A two-dimensional negative trion: bounding the mean square distance from particle 3 from both sides by a moment bootstrap

Particles 1, 2 and 3 move in the xy plane with masses 1, 1 and 1.25 and charges −1, −1 and 1, and their centre of mass is at rest. The distances of 1 and 2 from 3 are a and b, and from each other u. Throughout, ∇² stands for Σ∇ᵢ²/mᵢ and ∇f·∇g for Σ∇ᵢf·∇ᵢg/mᵢ, summed over the moving particles. E is the ground-state energy. In units with ħ = 1, in which the Coulomb energy of unit charges at unit distance is 1,
  H = −∇²/2 + V, with V = −1/a − 1/b + 1/u.
Take it as known from a trial state that E ≤ −1.2426. The trial state's other means are not bounds, however. The task is to bound the mean square distance from particle 3 in the exact state, without a basis set.

Use Hylleraas's coordinates s = a + b, t = a − b and u. Let p = ab, and let c = (a² + b² − u²)/(2ab) be the cosine of the angle at 3. So V = 1/u − s/p, and the configurations are |t| ≤ u ≤ s. The lowest state is unique and has no nodes, so it is a function of s, t and u that is even in t. With Δ = ∇²,
  |∇s|² = 18/5 + 8c/5, |∇t|² = 18/5 − 8c/5, |∇u|² = 2, ∇s·∇t = 0, ∇s·∇u = s(1 − c)/u, ∇t·∇u = t(1 + c)/u, Δs = 9s/(5p), Δt = −9t/(5p), Δu = 2/u.
The quantity to bound is the mean of O = s²/4 + t²/4. In the trial state, which comes from a large variational calculation, this mean is about 4.03 (computed).

Let ψ be the lowest state, ⟨X⟩ the mean of X with weight |ψ|², and g = ∇ ln ψ. For any function f, ⟨f(H − E)⟩ = 0, which after integrating by parts reads
  ⟨f|g|²/2 + f(V − E) − Δf/4⟩ = 0.
For any vector field Y, integrating by parts gives
  ⟨Y·g + div Y/2⟩ = 0,
where div(h∇v) = ∇h·∇v + hΔv. Here Y and ∇f must stay bounded near the charges, have no jumps, and grow at most like a power, so that no boundary term is left. The bootstrap keeps a few of these identities, forgets that they come from a wave function, and allows any probability distribution of the configuration and of g that satisfies them. The bound is the most extreme mean of any allowed distribution. An identity that this distribution already satisfies can't improve it alone. One that it violates may not either, if other distributions tie with it. To prove a bound, add the identities with multipliers, so that f and Y become sums, and κ multiplies the virial theorem, ⟨|g|²/2 − V′/2⟩ = 0, where V′ is the derivative of V with respect to a dilation, which multiplies each term by its degree in length. Completing the square in g gives
  ⟨f(V − E) − κV′/2 − Δf/4 + div Y/2 − |Y|²/(2(f + κ))⟩ ≤ 0, provided that f ≥ 0 and f + κ ≥ 0.
As f ≥ 0, this stays true with E raised to −1.2426. Call the function in these brackets U. Then if O + U ≥ C everywhere, ⟨O⟩ ≥ C, and if O − U ≤ C everywhere, ⟨O⟩ ≤ C. “Proved” means that this was verified rigorously for all configurations by Bernstein subdivision. Proved bounds are rounded outwards. Limits are for ε → 0⁺, and a vanishing probability can still add to a mean that is large there. The distributions are rounded, so they meet even the kept identities only to within about 3% of their terms.

Each round scans a list of 25 simple identities for single additions, taking each f with its matching Y. It also looks for groups, by adding all the identities up to some degree and, if they gain, dropping the least useful in turn. It sets aside additions that gain too little, are numerically doubtful, or would bring more than 8 new identities or 18 in all. Of the rest it keeps the one with the largest estimate of ln(old gap/new gap)/(n + 1), even if another has a better bound. Here n is the number of identities added, and the gap is to the trial state's mean of O. Any other additions shown are picked afterwards, and only if their bounds are worse and don't nearly tie. The tests on the distributions also come afterwards, and play no part in the choice.

First the lower bound. Start with (1) and (2):
  (1) f = 1: ⟨|g|²⟩/2 + ⟨1/u⟩ − ⟨s/p⟩ − E = 0.
  (2) Y = ∇s: ⟨∇s·g⟩ + 9⟨s/p⟩/10 = 0.
With f = 0.16 and Y = 0.2∇s, ⟨O⟩ ≥ 0.2 is proved.
The allowed distribution with the smallest ⟨O⟩ is about this one (computed), which no wave function has:
  probability 1 at s = 0.86, t = 0.52, u = 0.52 (in line on the same side of 3), with g = −1.25∇s

Round 1. Some of the candidate identities, tested on this distribution with E = −1.2426:
  (3) Y = ∇u: ⟨∇u·g⟩ + ⟨1/u⟩ = 0.
    Here the left side is 0 + 1.92 ≈ 1.92.
  (4) f = u: ⟨u|g|²⟩/2 − ⟨1/u⟩/2 + 1 − ⟨su/p⟩ − E⟨u⟩ = 0.
    Here the left side is 2.11 − 0.96 + 1.00 − 3.81 + 0.65 ≈ −1.01.
  (5) Y = u∇u: ⟨u∇u·g⟩ + 2 = 0.
    Here the left side is 0 + 2.00 ≈ 2.00.
  (6) Y = t∇t: ⟨t∇t·g⟩ + ⟨9 − 4c⟩/5 − 9⟨t²/p⟩/10 = 0.
    Here the left side is 0 + 1.00 − 2.07 ≈ −1.07.
  (7) f = s: ⟨s|g|²⟩/2 + ⟨s/u⟩ − 9⟨s/p⟩/20 − ⟨s²/p⟩ − E⟨s⟩ = 0.
    Here the left side is 3.49 + 1.65 − 3.30 − 6.31 + 1.07 ≈ −3.40.
  (8) Y = s∇s: ⟨s∇s·g⟩ + ⟨9 + 4c⟩/5 + 9⟨s²/p⟩/10 = 0.
    Here the left side is −5.59 + 2.60 + 5.67 ≈ 2.68.
  (9) The virial theorem, from ⟨[H, G]⟩ = 0 for the generator G of dilations: ⟨|g|²⟩/2 + ⟨1/u⟩/2 − ⟨s/p⟩/2 = 0.
    Here the left side is 4.06 + 0.96 − 3.67 ≈ 1.35.
Adding identities to those kept so far would give (computed):
  (9): ⟨O⟩ ≥ 0.5
  (3), (4), (5), (6), (7), (8) and (9): ⟨O⟩ ≥ 1.5
  (3): ⟨O⟩ ≥ 0.3
Keep (3), (4), (5), (6), (7), (8) and (9). Leaving one of them out would give, for example (computed):
  (3), (4), (5), (6), (7) and (8) alone: ⟨O⟩ ≥ 0.8
  (3), (4), (5), (6), (7) and (9) alone: ⟨O⟩ ≥ 0.9
With f = 0.07 + 0.7s + 0.56u, Y = (2.1 + s)∇s − 0.4t∇t + (u − 1)∇u and κ = 3, ⟨O⟩ ≥ 1.4 is proved.
One more round was tried, but did not end in a better proved bound.

Now the upper bound. Start with (1) and (2).
No bound is found with these alone, so the search first adds (10), (11), (12), (13) and (14):
  (10) Y = tu∇t: ⟨tu∇t·g⟩ + ⟨t²(1 + c)/u⟩/2 + ⟨u(9 − 4c)⟩/5 − 9⟨t²u/p⟩/10 = 0.
  (11) f = t²: ⟨t²|g|²⟩/2 + ⟨4c − 9⟩/5 + ⟨t²/u⟩ + 9⟨t²/p⟩/10 − ⟨st²/p⟩ − E⟨t²⟩ = 0.
  (12) f = su: ⟨su|g|²⟩/2 + ⟨s(c − 2)/u⟩/2 + ⟨s⟩ − 9⟨su/p⟩/20 − ⟨s²u/p⟩ − E⟨su⟩ = 0.
  (13) Y = su∇s: ⟨su∇s·g⟩ + ⟨s²(1 − c)/u⟩/2 + ⟨u(9 + 4c)⟩/5 + 9⟨s²u/p⟩/10 = 0.
  (14) f = s²: ⟨s²|g|²⟩/2 − ⟨9 + 4c⟩/5 + ⟨s²/u⟩ − 9⟨s²/p⟩/10 − ⟨s³/p⟩ − E⟨s²⟩ = 0.
With f = 2.6 + 0.6s² + 2.24su + 1.54t² and Y = (5 + 2.4su)∇s − 2.472tu∇t, ⟨O⟩ ≤ 11.5 is proved.
The allowed distribution with the largest ⟨O⟩ is about this one (computed), which no wave function has:
  probability 0.597 at s = 1.68, t = 0, u = 1.63 (152° apart as seen from 3), with g = −1.11∇s
  probability 0.4 at s = 5.39, t = 4.82, u = 4.82 (in line on the same side of 3), with g = −0.591∇s + 0.504∇t
  probability 0.003 at s = 19.65, t = 19.5, u = 19.65 (in line on opposite sides of 3), with g = −0.553∇s + 0.562∇t
  probability 6.9ε⁴ at s = 1/ε² + 1/ε, t = 1/ε², u = 1/ε² + 1/ε (both far away, in line on opposite sides of 3), with g = −0.548∇s + 0.564∇t
  probability 2.5ε² at s = 1.7/ε, t = 0, u = 1/ε (both far away, 72° apart as seen from 3), with g = −0.736∇s

Round 1. Some of the candidate identities, tested on this distribution with E = −1.2426:
  (5) as above.
    Here the left side is −0.22 + 2.00 ≈ 1.78.
  (3) as above.
    Here the left side is −0.886 + 0.449 ≈ −0.437.
  (8) as above.
    Here the left side is −9.1 + 1.7 + 10.0 ≈ 2.6.
  (15) Y = s²∇u: ⟨s²∇u·g⟩ + ⟨s²(2 − c)/u⟩ = 0.
    Here the left side is −7.02 + 5.57 ≈ −1.45.
  (9) as above.
    Here the left side is 1.27 + 0.22 − 1.47 ≈ 0.02.
Adding identities to those kept so far would give (computed):
  (5): ⟨O⟩ ≤ 10.4
  (3), (5) and (8): ⟨O⟩ ≤ 7.9
  (3): ⟨O⟩ ≤ 11.0
  (15): no gain (meaning under about 1% of what is left to gain)
  (9): no gain
Keep (3), (5) and (8). Leaving one of them out would give, for example (computed):
  (3) and (5) alone: ⟨O⟩ ≤ 9.7
  (3) and (8) alone: ⟨O⟩ ≤ 10.4
With f = 3.8 + 0.5s² + 2.55su + 1.37t² and Y = (4.3 + 0.7s + 2.5su)∇s − 2.4112tu∇t + (1.7u − 2.6)∇u, ⟨O⟩ ≤ 8.1 is proved.
The allowed distribution with the largest ⟨O⟩ is about this one (computed), which no wave function has:
  probability 0.5 at s = 3.84, t = 2.81, u = 3.84 (in line on opposite sides of 3), with g = −0.736∇s + 0.437∇t − 0.066∇u
  probability 0.26 at s = 5.59, t = 4.53, u = 4.53 (in line on the same side of 3), with g = −0.638∇s + 0.441∇t − 0.045∇u
  probability 0.24 at s = 1.65, t = 0.97, u = 0.97 (in line on the same side of 3), with g = −0.898∇s + 0.22∇t + 0.09∇u
  probability 3.9ε³ at s = 1/ε + ε, t = 1/ε, u = 1/ε (particle 2 at 3, particle 1 far away, in line on the same side of 3), with g = −0.566∇s + 0.546∇t
  probability 1.3ε² at s = 1/ε + 1, t = 1/ε, u = 1/ε (particle 1 far away, in line on the same side of 3), with g = −0.566∇s + 0.546∇t
  probability 1.1ε² at s = 1.9/ε, t = 0, u = 1/ε (both far away, 64° apart as seen from 3), with g = −0.714∇s
  probability 0.27ε² at s = ε + ε², t = ε, u = ε (both at 3, in line on the same side of 3), with g = −1.13∇s + 0.684∇u

Round 2. Some of the candidate identities, tested on this distribution with E = −1.2426:
  (16) Y = u²∇s: ⟨u²∇s·g⟩ + ⟨s(1 − c)⟩ + 9⟨su²/p⟩/10 = 0.
    Here the left side is −37.8 + 3.8 + 35.0 ≈ 1.0.
  (17) Y = st∇t: ⟨st∇t·g⟩ + ⟨s(9 − 4c)⟩/5 − 9⟨st²/p⟩/10 = 0.
    Here the left side is 19.1 + 6.8 − 28.1 ≈ −2.2.
  (9) as above.
    Here the left side is 1.41 + 0.22 − 1.55 ≈ 0.08.
  (6) as above.
    Here the left side is 4.27 + 1.80 − 4.32 ≈ 1.75.
  (18) Y = u²∇u: ⟨u²∇u·g⟩ + 3⟨u⟩ = 0.
    Here the left side is −6.87 + 9.99 ≈ 3.12.
  (19) Y = u∇s: ⟨u∇s·g⟩ + ⟨s(1 − c)/u⟩/2 + 9⟨su/p⟩/10 = 0.
    Here the left side is −8.07 + 0.50 + 6.86 ≈ −0.71.
Adding identities to those kept so far would give (computed):
  (9): no gain
  (6): ⟨O⟩ ≤ 7.6
  (19): ⟨O⟩ ≤ 7.6
  (16), (17) and (18): ⟨O⟩ ≤ 6.4
Keep (16), (17) and (18). Leaving one of them out would give, for example (computed):
  (16) and (17) alone: ⟨O⟩ ≤ 7.0
  (16) and (18) alone: ⟨O⟩ ≤ 7.4
With f = 3.87 + 0.22s² + 2.79su + 1.15t² and Y = (4.31 + 0.55s + 2.04su + 0.4u²)∇s + (−0.7st − 1.483tu)∇t + (−1.6 + 0.9u + 0.2u²)∇u, ⟨O⟩ ≤ 6.6 is proved.

Round 3. Adding identities to those kept so far would give (computed):
  (9): ⟨O⟩ ≤ 6.19
  (6): ⟨O⟩ ≤ 6.19
  (7) and (9): ⟨O⟩ ≤ 5.89
  (7): ⟨O⟩ ≤ 6.12
  (4) and (19): ⟨O⟩ ≤ 6.19
Keep (7) and (9). With f = 1.99 + 0.7s + 0.21s² + 3.11su + 1.193t², Y = (4.3 + 1.3s + 2.2su + 0.5u²)∇s + (−0.8st − 1.524tu)∇t + (−2.6 + 1.4u + 0.3u²)∇u and κ = 3, ⟨O⟩ ≤ 6.01 is proved.
One more round was tried, but did not end in a better proved bound.

Together, 1.4 ≤ ⟨O⟩ ≤ 6.01.